Density-matrix bounds for CH₃NH⁻ as C–N–H4 bends, (6e, 6o)

The model geometry is Cs, with these bond lengths in Å: C–N 1.40; C–H1 1.12; C–H2, C–H3 1.16; N–H4 1.03. Angles: H1–C–N 110°, H2–C–N 120°, H4–N–C 106°. Dihedrals: H2–C–N–H4 62°, H1–C–N–H4 180°. From there the angle C–N–H4 is set to θ = 90°, 105°, 120°, 135°, 150° and 165°, the two arms turning rigidly. At each point H is the Coulomb Hamiltonian of 6 electrons in the 6 natural orbitals of a ¹A′ CASSCF/cc-pVDZ solution, with 6 inner orbitals (4 a′, 2 a″) kept full. This finite model is defined by its integrals in double precision, and its lower bounds say nothing about the continuum.

Orbitals at 105° (Cs labels; main atomic weights):
1 (a′): σ(C–N); N 2p 43%, C 2p 25%, C 2s 20%
2 (a′): σ(C–H1); C 2p 39%, H1 1s 26%, N 2p 19%
3 (a′): σ(N–H4); N 2p 39%, H4 1s 34%
4 (a′): σ*(N–H4); H4 1s 50%, N 2p 31%
5 (a′): σ*(C–H1); H1 1s 48%, C 2p 34%
6 (a′): σ*(C–N); N 2p 39%, C 2p 29%

E(θ) is H's lowest singlet eigenvalue, in millihartree (mEh) from −94.524 hartree. The correlation energy will mean its depth below the restricted Hartree–Fock solution of H that is reached from Φ, the closed-shell determinant of these orbitals with most weight in that state. How do the lower bounds hold up along this path, and do MP2 or coupled cluster fall below them?

Energy bounds are rounded outwards (lower ones down, upper ones up), and MP2, CCSD and CCSD(T) energies towards E. The bounds' gaps, and the percentages that follow, come from the printed numbers.

⟨H⟩ is linear in the one- and two-electron density matrices (the moments), so its minimum under conditions that every state obeys is a lower bound, here certified in interval arithmetic. The minimizing moments are called the optimum. With annihilators a, occupations n = a†a and their total N, ⟨B†B⟩ ≥ 0 for any linear combination B of monomials aa (D), a†a† (Q) or a†a (G). For aaa (T1) or a†aa (T2), the three-electron terms cancel in ⟨B†B + BB†⟩ ≥ 0. The moments are spin-invariant, and obey the sum rules ⟨X(N − 6)⟩ = ⟨XS_z⟩ = 0 for X = 1 or a†a.

Full CI gives the trial state Ψ (¹A′), which is numerically exact, so the gaps below are the lower bounds' own slack.
θ | natural occupations | weight of Φ | correlation energy | E ≤
90° | 1.98 1.98 1.97 0.02 0.02 0.02 | 0.97 | 60.6 | −51.060
105° | 1.98 1.98 1.98 0.02 0.02 0.02 | 0.97 | 59.6 | −59.181
120° | 1.98 1.98 1.98 0.02 0.02 0.02 | 0.97 | 59.3 | −52.020
135° | 1.98 1.98 1.98 0.03 0.02 0.02 | 0.97 | 59.6 | −33.895
150° | 1.98 1.98 1.98 0.03 0.02 0.02 | 0.97 | 59.7 | −9.725
165° | 1.98 1.98 1.98 0.03 0.02 0.01 | 0.97 | 58.5 | 13.985

Lower bounds, with each gap as a share of the correlation energy:
θ | DQ | DQG | DQG+T1 | DQG+T1+T2
90° | −162.4 (184%) | −54.42 (5.5%) | −51.591 (0.88%) | −51.137 (0.13%)
105° | −166.3 (180%) | −62.45 (5.5%) | −59.674 (0.83%) | −59.247 (0.11%)
120° | −157.3 (178%) | −55.25 (5.4%) | −52.507 (0.82%) | −52.079 (0.099%)
135° | −138.8 (176%) | −37.07 (5.3%) | −34.391 (0.83%) | −33.952 (0.096%)
150° | −115.0 (176%) | −12.88 (5.3%) | −10.236 (0.86%) | −9.781 (0.094%)
165° | −90.9 (179%) | 10.80 (5.4%) | 13.464 (0.89%) | 13.928 (0.097%)
mean seconds | 0.05 | 0.09 | 0.2 | 1.1

Next is the DQG optimum, uncertified. An eigenvalue is the least value of a condition's mean square over B with coefficients of norm 1 (– if above −10⁻⁵).
θ | DQG gap | largest difference from Ψ's occupations | T1 eigenvalue | T2 eigenvalue | gap closed by T1
90° | 3.36 | 0.0024 | −0.0029 | −0.0045 | 84%
105° | 3.269 | 0.0024 | −0.0027 | −0.0042 | 85%
120° | 3.23 | 0.0024 | −0.0027 | −0.0041 | 85%
135° | 3.175 | 0.0024 | −0.0027 | −0.0044 | 84%
150° | 3.155 | 0.0022 | −0.0027 | −0.0043 | 84%
165° | 3.185 | 0.0021 | −0.0028 | −0.0043 | 84%

At 90°, where the DQG gap is largest in mEh, Ψ has the leading weights |222000⟩ 0.968, |220200⟩ 0.0062, |022002⟩ 0.0037 (digits are occupations of that point's natural orbitals, in order). The DQG optimum violates T1, for example on orbitals 1 [σ(C–N)], 2 [σ(C–H1)], 3 [σ(N–H4)], 4 [σ*(N–H4)] and 6 [σ*(C–N)]. Take B₁ = a₄↓a₄↑a₂↑, B₂ = a₄↓a₄↑a₃↑ and B₃ = a₆↑a₄↑a₁↓ (braces are anticommutators).
rounded mean of | Ψ | DQG
{B₁†, B₁} = n₂↑n₄↑n₄↓ + (1−n₂↑)(1−n₄↑)(1−n₄↓) = 1 − n₂↑ − n₄↑ − n₄↓ + n₂↑n₄↑ + n₂↑n₄↓ + n₄↑n₄↓ | 0.0148 | 0.0128
{B₂†, B₂} = n₃↑n₄↑n₄↓ + (1−n₃↑)(1−n₄↑)(1−n₄↓) | 0.0055 | 0.0040
{B₃†, B₃} = n₁↓n₄↑n₆↑ + (1−n₁↓)(1−n₄↑)(1−n₆↑) | 0.0029 | 0.0024
{B₁†, B₂} = [n₄↑n₄↓ − (1−n₄↑)(1−n₄↓)]a†₂↑a₃↑ = −(1 − n₄↑ − n₄↓)a†₂↑a₃↑ | 0.0087 | 0.0074
{B₁†, B₃} = [n₄↑ + (1−n₄↑)]a†₂↑a†₄↓a₆↑a₁↓ = a†₂↑a†₄↓a₆↑a₁↓ | −0.0002 | −0.0010
{B₂†, B₃} = [n₄↑ + (1−n₄↑)]a†₃↑a†₄↓a₆↑a₁↓ = a†₃↑a†₄↓a₆↑a₁↓ | 0.0002 | 0.0012
For B = B₁ − 2B₂ + B₃, the last column gives ⟨B†B + BB†⟩ = 0.0128 + 4×0.0040 + 0.0024 − 4×0.0074 − 2×0.0010 − 4×0.0012 = −0.0052, against 0.0037 in Ψ. Alone, this 3×3 block gives E ≥ −54.36, closing 1.8% of the gap.

That optimum also violates T2, for example on orbitals 1 [σ(C–N)], 2 [σ(C–H1)], 3 [σ(N–H4)], 4 [σ*(N–H4)] and 6 [σ*(C–N)]. Take B₁ = a†₃↓a₆↑a₂↑, B₂ = a†₆↓a₆↑a₄↑ and B₃ = a†₃↓a₆↑a₁↑.
rounded mean of | Ψ | DQG
{B₁†, B₁} = n₂↑(1−n₃↓)n₆↑ + (1−n₂↑)n₃↓(1−n₆↑) = n₃↓ − n₂↑n₃↓ + n₂↑n₆↑ − n₃↓n₆↑ | 0.00650 | 0.00451
{B₂†, B₂} = n₄↑n₆↑(1−n₆↓) + (1−n₄↑)(1−n₆↑)n₆↓ | 0.00165 | 0.00161
{B₃†, B₃} = n₁↑(1−n₃↓)n₆↑ + (1−n₁↑)n₃↓(1−n₆↑) | 0.00207 | 0.00124
{B₁†, B₂} = [n₆↑ + (1−n₆↑)]a†₂↑a†₆↓a₄↑a₃↓ = a†₂↑a†₆↓a₄↑a₃↓ | −0.00073 | −0.00083
{B₁†, B₃} = [(1−n₃↓)n₆↑ − n₃↓(1−n₆↑)]a†₂↑a₁↑ = −(n₃↓ − n₆↑)a†₂↑a₁↑ | 0.00289 | 0.00252
{B₂†, B₃} = [n₆↑ + (1−n₆↑)]a†₃↓a†₄↑a₆↓a₁↑ = a†₃↓a†₄↑a₆↓a₁↑ | 0.00017 | 0.00120
For B = B₁ + B₂ − B₃, the last column gives ⟨B†B + BB†⟩ = 0.00451 + 0.00161 + 0.00124 − 2×0.00083 − 2×0.00252 − 2×0.00120 = −0.00174, against 0.00264 in Ψ. Alone, this 3×3 block gives E ≥ −54.38, closing 1.2% of the gap.

At 105°, Ψ has the leading weights |222000⟩ 0.969, |220200⟩ 0.0053, |022002⟩ 0.0040. The DQG optimum violates T2, for example on orbitals 1 [σ(C–N)], 2 [σ(C–H1)], 3 [σ(N–H4)], 4 [σ*(N–H4)] and 6 [σ*(C–N)]. Take B₁ = a†₁↓a₄↑a₂↑, B₂ = a†₁↓a₄↑a₃↑ and B₃ = a†₄↓a₆↑a₄↑.
rounded mean of | Ψ | DQG
{B₁†, B₁} = (1−n₁↓)n₂↑n₄↑ + n₁↓(1−n₂↑)(1−n₄↑) = n₁↓ − n₁↓n₂↑ − n₁↓n₄↑ + n₂↑n₄↑ | 0.0060 | 0.0047
{B₂†, B₂} = (1−n₁↓)n₃↑n₄↑ + n₁↓(1−n₃↑)(1−n₄↑) | 0.0038 | 0.0033
{B₃†, B₃} = n₄↑(1−n₄↓)n₆↑ + (1−n₄↑)n₄↓(1−n₆↑) | 0.0009 | 0.0008
{B₁†, B₂} = [(1−n₁↓)n₄↑ − n₁↓(1−n₄↑)]a†₂↑a₃↑ = −(n₁↓ − n₄↑)a†₂↑a₃↑ | 0.0042 | 0.0039
{B₁†, B₃} = −[n₄↑ + (1−n₄↑)]a†₂↑a†₄↓a₆↑a₁↓ = −a†₂↑a†₄↓a₆↑a₁↓ | 0.0000 | 0.0005
{B₂†, B₃} = −[n₄↑ + (1−n₄↑)]a†₃↑a†₄↓a₆↑a₁↓ = −a†₃↑a†₄↓a₆↑a₁↓ | −0.0003 | −0.0012
For B = B₁ − B₂ − B₃, the last column gives ⟨B†B + BB†⟩ = 0.0047 + 0.0033 + 0.0008 − 2×0.0039 − 2×0.0005 − 2×0.0012 = −0.0024, against 0.0017 in Ψ. Alone, this 3×3 block gives E ≥ −62.40, closing 1.5% of the gap.

That optimum also violates T1, for example on orbitals 1 [σ(C–N)], 5 [σ*(C–H1)] and 6 [σ*(C–N)]. Take B₁ = a₆↓a₆↑a₁↑ and B₂ = a₆↑a₅↓a₁↑.
rounded mean of | Ψ | DQG
{B₁†, B₁} = n₁↑n₆↑n₆↓ + (1−n₁↑)(1−n₆↑)(1−n₆↓) = 1 − n₁↑ − n₆↑ − n₆↓ + n₁↑n₆↑ + n₁↑n₆↓ + n₆↑n₆↓ | 0.0030 | 0.0026
{B₂†, B₂} = n₁↑n₅↓n₆↑ + (1−n₁↑)(1−n₅↓)(1−n₆↑) | 0.0006 | 0.0001
{B₁†, B₂} = −[n₁↑n₆↑ − (1−n₁↑)(1−n₆↑)]a†₆↓a₅↓ = (1 − n₁↑ − n₆↑)a†₆↓a₅↓ | 0.0006 | 0.0013
In the last column the cross term's size exceeds the Cauchy–Schwarz limit √(0.0026×0.0001) = 0.0005. For B = B₁ − 2B₂, ⟨B†B + BB†⟩ = 0.0026 + 4×0.0001 − 4×0.0013 = −0.0022, against 0.0030 in Ψ. Alone, this 2×2 block gives E ≥ −62.42, closing 0.9% of the gap.

At 165°, Ψ has the leading weights |222000⟩ 0.969, |220200⟩ 0.0064, |202020⟩ 0.0058. The DQG optimum violates T2, for example on orbitals 1 [σ(C–N)], 2 [σ(C–H1)], 5 [σ*(C–H1)] and 6 [σ*(C–N, N–H4)]. Take B₁ = a†₆↓a₅↑a₁↑ and B₂ = a†₅↓a₅↑a₂↑.
rounded mean of | Ψ | DQG
{B₁†, B₁} = n₁↑n₅↑(1−n₆↓) + (1−n₁↑)(1−n₅↑)n₆↓ = n₆↓ + n₁↑n₅↑ − n₁↑n₆↓ − n₅↑n₆↓ | 0.01238 | 0.00976
{B₂†, B₂} = n₂↑n₅↑(1−n₅↓) + (1−n₂↑)(1−n₅↑)n₅↓ | 0.00040 | −0.00006
{B₁†, B₂} = −[n₅↑ + (1−n₅↑)]a†₁↑a†₅↓a₆↓a₂↑ = −a†₁↑a†₅↓a₆↓a₂↑ | 0.00050 | 0.00205
The last column's −0.00006 for B₂ is already impossible, and the cross term makes it worse. For B = B₁ − 3B₂, ⟨B†B + BB†⟩ = 0.00976 − 9×0.00006 − 6×0.00205 = −0.00308, against 0.01298 in Ψ. Alone, this 2×2 block, the better of two tried, gives E ≥ 10.85, closing 1.6% of the gap.

MP2, CCSD (iterated from the CISD amplitudes) and CCSD(T) are floating-point values for the same H, on the restricted Hartree–Fock solution that Φ relaxes to.
θ | HOMO–LUMO gap (hartree) | MP2 | CCSD | CCSD(T)
90° | 1.10 | −34.1 | −50.903 | −51.002
105° | 1.12 | −42.2 | −59.044 | −59.133
120° | 1.13 | −34.9 | −51.891 | −51.975
135° | 1.13 | −16.7 | −33.766 | −33.849
150° | 1.12 | 7.5 | −9.592 | −9.674
165° | 1.12 | 30.5 | 14.121 | 14.041
All the values shown lie above the upper bounds, and so above E.

One point's lower bound and another's upper bound enclose E(165°) − E(105°), which the trial energies put at 73.166.
conditions | at least | at most | width over that
DQG | 10.80 − (−59.181) = 69.981 | 13.985 − (−62.45) = 76.435 | 8.8%
DQG+T1 | 13.464 − (−59.181) = 72.645 | 13.985 − (−59.674) = 73.659 | 1.4%
DQG+T1+T2 | 13.928 − (−59.181) = 73.109 | 13.985 − (−59.247) = 73.232 | 0.17%
DQG proves that 105° is the lowest of these points in this orbital space, whereas DQ cannot rule out 90°, 120°, 135°, 150° or 165°.